Onsager's bound for 62 ions in a round harmonic trap

62 classical point ions move in three dimensions: 50 of kind A (charge q = 1, stiffness s = 1), 6 of kind B (charge q = 1, stiffness s = 3) and 6 of kind C (charge q = 2, stiffness s = 8). A pair at distance r has the energy qq′/r, and the trap gives each particle qsρ²/2, where ρ is its distance from the centre. A charge 4 of the same sign is fixed at the centre. Enclose the lowest energy E₀.

Bounds are rounded outwards (lower ones down, upper ones up). Percentage gaps come from the printed bounds.

Onsager's idea is to smear each charge over a ball of radius a. By Newton's theorem that can only lower the repulsions, and it adds the self-energy 3q²/(5a). The result is a charged fluid, whose energy is convex in its density, so it can't lie below the fluid's equilibrium.

The fluid. A layer that encloses the charge y balances at ρ³ = y/s, and adds (3/2)(sy²)^(1/3) per unit charge, whose integral is 0.9(sy⁵)^(1/3). Stiffer kinds lie inside, with empty gaps between them.
kind | y | ρ | energy
C | 4 to 16 | 0.794 to 1.26 | 164.726
B | 16 to 22 | 1.747 to 1.943 | 92.338
A | 22 to 72 | 2.802 to 4.16 | 966.035
The total is 1223.099.

Smearing also raises a particle's trap energy by (3/10)qsa². The two costs are least at a³ = q/s, when the ball has the fluid's density, and then total 0.9q²/a. The table uses the unrounded a.
kind | a | cost each | cost in all
A | 1 | 0.9 | 45.000
B | 0.6934 | 1.29802 | 7.788
C | 0.63 | 5.71464 | 34.288
Subtracting 87.076 gives E₀ ≥ 1136.02.

The best of 300 numerical descents gives 1136.02 ≤ E₀ ≤ 1144.64. Its particles lie at these ρ:
kind | fluid | crystal | 2a | median distance to the nearest particle of any kind
A | 2.80–4.16 | 50 at 3.46–3.56 | 2.00 | 1.76
B | 1.75–1.94 | 6 at 1.74 | 1.39 | 1.44
C | 0.79–1.26 | 6 at 0.98–1.00 | 1.26 | 1.34

Overlapping balls account for 0.2% of the gap (uncertified, from unrounded values): 115 AA pairs within 2.00, the closest at 1.71 (0.2%) and 1 CC pair within 1.26, the closest at 1.24 (under 0.1%). The rest is the smeared crystal's energy above the fluid's. Relative to the correlation energy, 78.46, by which the crystal undercuts the 1223.099 of the fluid, the gap is 11%. Other shapes, each at its best size, do no better:
smearing | lower bound | gap
hollow spheres | 1131.6 | 17%
Gaussian clouds | 1133.0 | 15%
balls of one radius, 0.787 | 1131.6 | 17%

By the virial theorem the trap holds a third of E₀, so in any ground state its energy is between 378.67 and 381.55.